Weighted clusters for the SU(3) Heisenberg model on a six-coordinated cubic net

SU(3) spins, each with three colours, sit on an infinite six-coordinated cubic net. Its 3D cell has four sites (A1 to A4), and A2(1,0,−1) is A2 shifted by (1,0,−1) cells. Each cell's twelve bonds are equivalent, with J = 1: A1–A2, A1–A2(1,0,−1), A1–A3, A1–A3(1,−1,0), A1–A4(0,−1,0), A1–A4(0,0,−1), A2–A3(0,−1,0), A2–A3(0,0,1), A2–A4, A2–A4(−1,−1,0), A3–A4, A3–A4(−1,0,−1).
H = Σ J Pᵢⱼ counts each bond once. Pᵢⱼ swaps two sites' colours. Bound the ground-state energy per site, e.

Bounds are rounded outwards (lower ones down, upper ones up), and a tiny safety margin can shift even round values. Gaps and percentages come from the printed numbers.

Let p be the mean of ⟨P⟩ over the bonds. Then e = 3p. The contents of Young diagrams with at most three rows show 6p ≥ −2 on a six-arm star (A1, A2, A3, A4(0,−1,0), A4(0,0,−1), A2(1,0,−1), A3(1,−1,0)). Multiplying by 0.5 gives e ≥ −1.0000.

Any state bounds e from above. These repeat a unit along the given cell vectors, perhaps with commuting or disjoint gates on top, so that interval arithmetic can evaluate them on the infinite lattice.
optimized unit | repeated by | e ≤
eight unentangled spins | (1,1,0) (1,0,1) (0,1,1) | 10⁻⁶
two 10-site clusters | (2,2,−1) (1,0,1) (0,1,1) | −0.2819
two 10-site clusters joined by six 3-site and one 2-site gate | (2,2,−1) (1,0,1) (0,1,1) | −0.3710

For Anderson's cluster bound, spread one cell's total coupling, 12 for p, over the matching terms in a cluster, to make an operator W. Averaged over its symmetry copies, ⟨W⟩ = 4e in the ground state, so e ≥ λ/4 for its lowest eigenvalue λ. The weights can be tuned, and other terms added with weights that cancel over equivalent places, since neither changes that average. These are five of 34 clusters tried with tuned weights, each the best trade-off of bound and simplicity in its size range, except II, picked as a weaker contrast:
I, a square: A1, A2, A4, A3
II, a hexagon: A1, A2, A4, A1(0,0,1), A2(1,0,0), A4(0,−1,0)
III, A1 with its six neighbours: A1, A2, A3, A4(0,−1,0), A4(0,0,−1), A2(1,0,−1), A3(1,−1,0)
IV, A1 with its six neighbours and two further sites: A1, A2, A2(1,0,−1), A3, A4(0,−1,0), A4(0,0,−1), A3(1,−1,0), A3(1,0,0), A4(0,−1,−1)
V, A1 with its six neighbours and four further sites: A1, A2, A2(1,0,−1), A3, A4(0,−1,0), A4(0,0,−1), A3(1,−1,0), A3(1,0,0), A4(0,−1,−1), A4, A3(0,−1,0)

The table has certified lower bounds on e, with the number of free weights in brackets. The gap is from a row's best bound to the best trial state's energy, relative to 1.3710, that state's depth below the infinite-temperature energy 1.
cluster | sites | bonds | equal weights | tuned weights | added pair terms | added three-site terms | gap | seconds
I | 4 | 4 | −1.5001 | none free | none free | none free | 82% | <0.1
II | 6 | 6 | −2.3028 | none free | none free | none free | 141% | 0.1
III | 7 | 6 | −1.0001 | none free | none free | none free | 46% | 0.1
IV | 9 | 10 | −1.3941 | −1.0001 (5) | −1.0001 (15) | −0.9998 (45) | 46% | 4
V | 11 | 14 | −1.4858 | −1.0001 (3) | −1.0001 (11) | not run | 46% | 10
On IV, tuned weights close 39% of the gap from −1.3941, added pair terms none and added three-site terms 0.029%. The 4 sites of I beat the 6 of II by 0.8027.

Number the sites of III from 1 to 7. Equal weights put 2 for p on 1–2, 1–3, 1–4, 1–5, 1–6, 1–7. For the Young diagrams [3,3,1], [4,2,1], [5,1,1], [3,2,2], [6,1], W's lowest levels are −4.0000, −4.0000, −4.0000, −2.0000, −2.0000, and no other sector goes below the least of them. Interval Cholesky factorization proves W ≥ −4.0001, so e ≥ −1.0001.

The best lower bound is the table's entry for IV with added three-site terms, whose certificate isn't printed. So −0.9998 ≤ e ≤ −0.3710, which is 0.3710 to 0.9998 below the unentangled state's 0.